Completing the square for a cubic potential in three dimensions

(a) A particle in three dimensions has H = −∇² + V with V = r³/2 + r² + r/2 (ħ²/2m = 1). E₀ is its lowest energy. Bound E₀ from below by factorizing H, and from above by a trial state.
(b) As in (a), with V = r³/2 + r² + 4r.
(c) As in (a), with V = r³/2 + r² + 9r.

Bounds are rounded outwards (lower ones down, upper ones up). Gaps, and the percentages by which bounds miss, come from the rounded numbers as printed.

(a) The ground state has no node, so work among radial states. Here ∇²ψ = ψ″ + 2ψ′/r, with weight r².

For real W(r), integrating ‖ψ′ + Wψ‖² by parts gives H = A†A + U, with A = d/dr + W and U = V + div W − W², where div W = W′ + 2W/r (it is enough to treat ψ that vanish near r = 0). As A†A ≥ 0, E₀ ≥ inf U, and a number lies under U if the difference can be written with no negative term.

With W = ar, U = r³/2 + (1 − a²)r² + r/2 + 3a, and inf U is largest near a = 1.42. For W = 17r/12,
  div W = 17/4 and W² = 289r²/144
  U = r³/2 − 145r²/144 + r/2 + 17/4
  U − 127/30 = r³/2 − 145r²/144 + r/2 + 1/60 = (1/2)r(r − 21/20)² + (31/720)(r − 3/5)² + r/2400 + 7/6000 ≥ 0
so E₀ ≥ 127/30 > 4.2333.

Upper bound. The mean energy of any trial state is at least E₀. The state ψ = e^(−a²r²/2) has ⟨rⁿ⁺²⟩/⟨rⁿ⟩ = (n + 3)/(2a²) and ⟨r⟩ = 2/(√π·a), and kinetic energy 3a²/2. So ⟨H⟩ = 3a²/2 + 2/(√π·a³) + 3/(2a²) + 1/(√π·a), which has a minimum near a = 1.21, and a = 61/50 gives E₀ ≤ 11163/5000 + 250000/(226981√π) + 3750/3721 + 50/(61√π) < 4.3243.

So 4.2333 ≤ E₀ ≤ 4.3243, a gap of 2.1% of the zero-point energy. Numerically (uncertified) E₀ ≈ 4.32248. On the same scale the lower bound misses it by 2.1%, and the upper by 0.042%. In the numerical state, ⟨A†A⟩ makes up 4% of E₀ − 127/30 and ⟨U − 127/30⟩ the other 96%.

(b) With W = ar, U = r³/2 + (1 − a²)r² + 4r + 3a, and inf U is largest near a = 1.96. For W = 19r/10,
  div W = 57/10 and W² = 361r²/100
  U = r³/2 − 261r²/100 + 4r + 57/10
  U − 57/10 = r³/2 − 261r²/100 + 4r = (1/2)r(r − 8/3)² + 17r²/300 + 4r/9 ≥ 0
so E₀ ≥ 57/10 = 5.7.

Upper bound. The state ψ = e^(−a²r²/2) has ⟨rⁿ⁺²⟩/⟨rⁿ⟩ = (n + 3)/(2a²) and ⟨r⟩ = 2/(√π·a), and kinetic energy 3a²/2. So ⟨H⟩ = 3a²/2 + 2/(√π·a³) + 3/(2a²) + 8/(√π·a), which has a minimum near a = 1.41, and a = 7/5 gives E₀ ≤ 147/50 + 250/(343√π) + 75/98 + 40/(7√π) < 7.3405.

So 5.7000 ≤ E₀ ≤ 7.3405, a gap of 22% of the zero-point energy. Numerically (uncertified) E₀ ≈ 7.33714. On the same scale the lower bound misses it by 22%, and the upper by 0.046%. In the numerical state, ⟨A†A⟩ makes up under 1% of E₀ − 57/10 and ⟨U − 57/10⟩ the rest.

(c) With W = a, U = r³/2 + r² + 9r − a² + 2a/r, and inf U is largest near a = 1.75. For W = 2,
  div W = 4/r and W² = 4
  U = r³/2 + r² + 9r − 4 + 4/r
  r(U − 17/2) = r⁴/2 + r³ + 9r² − 25r/2 + 4 = (r − 1/2)²(r²/2 + 3r/2 + 3/8) + 10(r − 5/8)² ≥ 0
so E₀ ≥ 17/2 = 8.5.

With W = br + a, U = r³/2 + (1 − b²)r² + (9 − 2ab)r + 3b − a² + 2a/r, and inf U is largest near a = 0.533 and b = 2.07. For W = 33r/16 + 1/2,
  div W = 99/16 + 1/r and W² = 1089r²/256 + 33r/16 + 1/4
  U = r³/2 − 833r²/256 + 111r/16 + 95/16 + 1/r
  r(U − 681/64) = r⁴/2 − 833r³/256 + 111r²/16 − 301r/64 + 1 = (r − 1/2)²[(1/2)(r − 45/16)² + 23/512] + 15r³/256 ≥ 0
so E₀ ≥ 681/64 > 10.640.

Upper bound. The state ψ = e^(−a²r²/2) has ⟨rⁿ⁺²⟩/⟨rⁿ⟩ = (n + 3)/(2a²) and ⟨r⟩ = 2/(√π·a), and kinetic energy 3a²/2. So ⟨H⟩ = 3a²/2 + 2/(√π·a³) + 3/(2a²) + 18/(√π·a), which has a minimum near a = 1.64, and a = 5/3 gives E₀ ≤ 25/6 + 54/(125√π) + 27/50 + 54/(5√π) < 11.044.

So 10.640 ≤ E₀ ≤ 11.044, a gap of 3.7% of the zero-point energy. Numerically (uncertified) E₀ ≈ 11.0250. On the same scale the lower bounds 8.500 and 10.640 miss it by 23% and 3.5%, and the upper by 0.17%. In the numerical state, and for the last W, ⟨A†A⟩ makes up 2% of E₀ − 681/64 and ⟨U − 681/64⟩ the other 98%.